A ladder of bounds on the lowest ¹Σ⁺, ³Σ⁺ and ³Π levels of NC¹¹⁺ at R = 0.5 bohr

Two electrons move in the continuum around fixed nuclei: N and C are a distance R apart, where R = 0.5. In atomic units Ĥ = h₁ + h₂ + 1/r₁₂, with h = −∇²/2 − 7/r_N − 6/r_C. Energies omit the nuclear repulsion, 42/0.5 = 84. The point group is C∞v, of whose rotations about the z axis only multiples of 45° are used to sort the states. In each of the sectors ¹Σ⁺ (totally symmetric), ³Σ⁺ and ³Π (transforming like x), the levels are E₀ ≤ E₁ ≤ …, with each multiplet counted once. Enclose E₀.

Bounds are rounded outwards (lower ones and ρ down, upper ones up). Percentage gaps come from the printed numbers.

The simplest bound unites the centres. With the hydrogen-like g_A = −∇²/2 − 13/r_A, h = (7/13)g_N + (6/13)g_C, so dropping the repulsion and filling each g's shells gives at least −169 for singlets (1s²) and −105.625 for triplets (1s 2s). The states of h below −4.43 are counted by the eigenvalues above 1 of its Birman–Schwinger kernel. Expanding that in 1300 Sturmians, with a bound on the rest, shows that eigenvalue number 30 is at most 0.962, so there are only 29: 9×σ + 6×π + 3×δ + φ. Gaussian orbitals |i⟩ approximate those, and 3×σ + 2×π more allow for correlation. Bounds on their residuals prove h ≥ Σ eᵢ|i⟩⟨i| − 4.43(1 − P), where P projects on all 36. These are the main ones used below, with their radius about the centre of charge, their mean inverse distance from each kind of centre (which shows where they sit) and their e:

orbital | √⟨r²⟩ | ⟨1/r_N⟩ | ⟨1/r_C⟩ | e
1σ | 0.308 | 5.97 | 2.99 | −37.846
2σ | 0.378 | 3.42 | 5.44 | −29.113
1π | 0.566 | 2.13 | 1.99 | −15.959
3σ | 0.794 | 1.87 | 1.50 | −13.213
4σ | 0.69 | 2.00 | 2.04 | −11.167
5σ | 0.95 | 1.44 | 1.66 | −10.566
2π | 0.84 | 1.50 | 1.53 | −9.721
3π | 1.2 | 1.09 | 1.05 | −7.799

¹Σ⁺ has 12·13/2 (σ⊗σ) + 8·9/2 (π⊗π) + 3·4/2 (δ⊗δ) + 1·2/2 (φ⊗φ) = 121 configurations. ³Σ⁺ has 12·11/2 (σ⊗σ) + 8·7/2 (π⊗π) + 3·2/2 (δ⊗δ) = 97 configurations. ³Π has 12·8 (σ⊗π) + 8·3 (π⊗δ) + 3·1 (δ⊗φ) = 123 configurations. Without repulsion a configuration has its bare energy, the sum of its e. A state with an electron outside P is only known to lie above −37.846 − 4.43 = −42.276, a ceiling on every bound from these orbitals. Bazley's projection restores part of the repulsion: by Cauchy–Schwarz, 1/r₁₂ is at least the operator that is (Q r₁₂ Q)⁻¹ on a set Q of configurations and 0 elsewhere, so that replacement lowers every level.

Alone in Q, a configuration is lifted by 1/⟨r₁₂⟩, which is less than its true ⟨1/r₁₂⟩, while the others stay at their bare energies. The lowest few are:

sector | configuration | bare | ⟨r₁₂⟩ | bare + 1/⟨r₁₂⟩ | ⟨1/r₁₂⟩
¹Σ⁺ | (1σ)² | −37.846 − 37.846 = −75.692 | 0.3652 | −72.95 | 3.75
¹Σ⁺ | 1σ 2σ | −37.846 − 29.113 = −66.959 | 0.3832 | −64.35 | 3.71
¹Σ⁺ | (2σ)² | −29.113 − 29.113 = −58.226 | 0.4404 | −55.96 | 3.34
¹Σ⁺ | 1σ 3σ | −37.846 − 13.213 = −51.059 | 0.7648 | −49.75 | 1.79
³Σ⁺ | 1σ 2σ | −37.846 − 29.113 = −66.959 | 0.5625 | −65.18 | 1.99
³Σ⁺ | 1σ 3σ | −37.846 − 13.213 = −51.059 | 0.7806 | −49.78 | 1.50
³Σ⁺ | 1σ 4σ | −37.846 − 11.167 = −49.013 | 0.7057 | −47.60 | 1.72
³Σ⁺ | 1σ 5σ | −37.846 − 10.566 = −48.412 | 0.9546 | −47.36 | 1.25
³Π | 1σ 1π | −37.846 − 15.959 = −53.805 | 0.6224 | −52.20 | 1.89
³Π | 1σ 2π | −37.846 − 9.721 = −47.567 | 0.8367 | −46.37 | 1.43
³Π | 1σ 3π | −37.846 − 7.799 = −45.645 | 1.202 | −44.81 | 1.03
³Π | 2σ 1π | −29.113 − 15.959 = −45.072 | 0.6420 | −43.51 | 1.83

With Q made of all configurations of the lowest orbitals (24 s in all), each sector's first two levels are bounded as follows:

orbitals | size of Q in ¹Σ⁺ | E₀ ≥ | E₁ ≥ | size of Q in ³Σ⁺ | E₀ ≥ | E₁ ≥ | size of Q in ³Π | E₀ ≥ | E₁ ≥
1 | 1 | −72.954 | −66.959 | 0 | −66.959 | −51.059 | 0 | −53.805 | −47.567
2 | 3 | −72.771 | −64.166 | 1 | −65.182 | −51.059 | 0 | −53.805 | −47.567
4 | 4 | −72.752 | −64.165 | 1 | −65.182 | −51.059 | 2 | −52.198 | −47.567
5 | 7 | −72.690 | −64.152 | 3 | −65.157 | −49.775 | 3 | −52.179 | −47.567
7 | 16 | −72.668 | −64.047 | 10 | −65.122 | −49.753 | 5 | −52.179 | −47.567
13 | 22 | −72.659 | −64.039 | 13 | −65.119 | −49.748 | 18 | −52.110 | −46.356
17 | 52 | −72.636 | −64.004 | 39 | −65.103 | −49.705 | 30 | −52.106 | −46.355
29 | 73 | −72.631 | −64.000 | 54 | −65.102 | −49.703 | 75 | −52.088 | −46.302
31 | 94 | −72.515 | −63.890 | 73 | −65.048 | −49.648 | 87 | −52.078 | −46.301
36 | 121 | −72.386 | −63.668 | 97 | −65.011 | −49.619 | 123 | −52.002 | −46.238

For a normalized ψ of K symmetrized correlated Gaussians, λ = ⟨Ĥ⟩ is an upper bound and r = (Ĥ − λ)ψ is the residual. If λ < ρ ≤ E₁, then (Ĥ − E₀)(Ĥ − ρ) ≥ 0, which gives Temple's E₀ ≥ λ − ‖r‖²/(ρ − λ). Even with half its kinetic energy, h is certified to stay above −65. So with T the electrons' kinetic energy and any s > 0, Ĥ + c ≥ (T + s)/2 for c = 130 + s/2. Dividing the product by Ĥ + c discounts the residual's short wavelengths, and gives the weighted bound E₀ ≥ λ − μ(ρ + c)/(ρ − λ) for a certified μ ≥ 2⟨r|(T + s)⁻¹|r⟩. Both norms are rounded up far enough to cover the rounding of λ.

¹Σ⁺ has ρ = −63.67, s = 20 and c = 140:

K | λ | ‖r‖² | μ | Temple's bound | weighted bound | seconds
4 | −70.812 | 893 | 2.12 | −195.9 | −93.470 | 0.2
8 | −71.801 | 593 | 0.657 | −144.8 | −77.969 | 0.4
16 | −72.063 | 382 | 0.147 | −117.6 | −73.400 | 0.8
32 | −72.116 | 171 | 0.0197 | −92.4 | −72.295 | 1.9
64 | −72.1235 | 65.3 | 0.00158 | −79.85 | −72.1378 | 4.8
128 | −72.124120 | 20.2 | 9.68×10⁻⁵ | −74.52 | −72.124994 | 13
256 | −72.124150 | 10.4 | 1.26×10⁻⁵ | −73.36 | −72.124264 | 40

In the last row ρ − λ = 8.454150, so the weighted bound subtracts 1.26×10⁻⁵·76.33/8.454150 ≤ 0.000114.

³Σ⁺ has ρ = −49.62, s = 50 and c = 155:

K | λ | ‖r‖² | μ | Temple's bound | weighted bound | seconds
4 | −64.143 | 910 | 1.43 | −126.9 | −74.520 | 0.09
8 | −64.738 | 601 | 0.430 | −104.5 | −67.736 | 0.2
16 | −64.928 | 362 | 0.0943 | −88.6 | −65.578 | 0.4
32 | −64.9678 | 166 | 0.0123 | −75.8 | −65.0523 | 1.4
64 | −64.97266 | 51.7 | 0.00104 | −68.35 | −64.97980 | 4.1
128 | −64.973049 | 20.2 | 7.78×10⁻⁵ | −66.29 | −64.973584 | 12
256 | −64.973073 | 9.47 | 1.57×10⁻⁵ | −65.590 | −64.973181 | 37

In the last row ρ − λ = 15.353073, so the weighted bound subtracts 1.57×10⁻⁵·105.38/15.353073 ≤ 0.000108.

³Π has ρ = −46.24, s = 50 and c = 155 (its Gaussians also reach ³Φ, which Bazley's bound puts above −42.276):

K | λ | ‖r‖² | μ | Temple's bound | weighted bound | seconds
4 | −51.225 | 495 | 0.982 | −150.6 | −72.650 | 0.3
8 | −51.750 | 316 | 0.317 | −109.2 | −58.008 | 0.4
16 | −51.909 | 189 | 0.0771 | −85.3 | −53.389 | 0.9
32 | −51.947 | 99.2 | 0.0124 | −69.4 | −52.184 | 2.0
64 | −51.9522 | 39.8 | 0.00195 | −58.92 | −51.9894 | 5.9
128 | −51.95290 | 21.8 | 0.000344 | −55.77 | −51.95945 | 13
256 | −51.95302 | 8.16 | 7.80×10⁻⁵ | −53.39 | −51.95451 | 45

In the last row ρ − λ = 5.71302, so the weighted bound subtracts 7.80×10⁻⁵·108.76/5.71302 ≤ 0.00149.

Here are the lower bounds together. In brackets is each one's gap to the best upper bound, relative to the ionization energy (the ion's ground energy, from a separate trial function, less this level's upper bound: −37.840 + 72.124 = 34.284 for ¹Σ⁺, −37.840 + 64.973 = 27.133 for ³Σ⁺, −37.840 + 51.953 = 14.113 for ³Π).

method | ¹Σ⁺ | ³Σ⁺ | ³Π
united centres | −169 (283%) | −105.625 (150%) | −105.625 (380%)
bare | −75.692 (10%) | −66.959 (7.3%) | −53.805 (13%)
Bazley, one configuration | −72.954 (2.4%) | −65.182 (0.77%) | −52.199 (1.7%)
Bazley, 36 orbitals | −72.386 (0.76%) | −65.011 (0.14%) | −52.002 (0.35%)
Temple | −73.36 (3.6%) | −65.590 (2.3%) | −53.39 (10%)
weighted | −72.124264 (0.00033%) | −64.973181 (0.00040%) | −51.95451 (0.011%)
E₀ ∈ | [−72.124264, −72.124150] | [−64.973181, −64.973073] | [−51.95451, −51.95302]

³Σ⁺ − ¹Σ⁺ is in [7.150969, 7.151191], and the first row whose bound on ³Σ⁺ proves that order is "bare". ³Π − ¹Σ⁺ is in [20.169640, 20.171244], and the first row whose bound on ³Π proves that order is "bare". Adding 84 for the centres puts ¹Σ⁺ above 11.875, at least 56.597 above separated ground-state N⁵⁺ + C⁶⁺ (at most −(7 − 5/16)² ≤ −44.722, by a screened 1s² trial function). Adding 84 for the centres puts ³Σ⁺ above 19.026, at least 61.526 above separated ground-state N⁶⁺ + C⁵⁺ (−49/2 − 18 = −42.5). The lowest triplet is ³Σ⁺, as the same methods give ³Π ≥ −51.95451, ³Δ ≥ −45.262 and at least −42.276 in every other sector. The last trial functions have these means, which are not bounds (Σ runs over the electrons, and equivalent centres are averaged):

state | kinetic energy | r₁₂ | 1/r₁₂ | Σ1/r_N | Σ1/r_C
¹Σ⁺ | 40.788 | 0.399 | 3.368 | 11.120 | 6.406
³Σ⁺ | 48.771 | 0.571 | 1.961 | 9.334 | 8.395
³Π | 31.585 | 0.648 | 1.807 | 7.954 | 4.945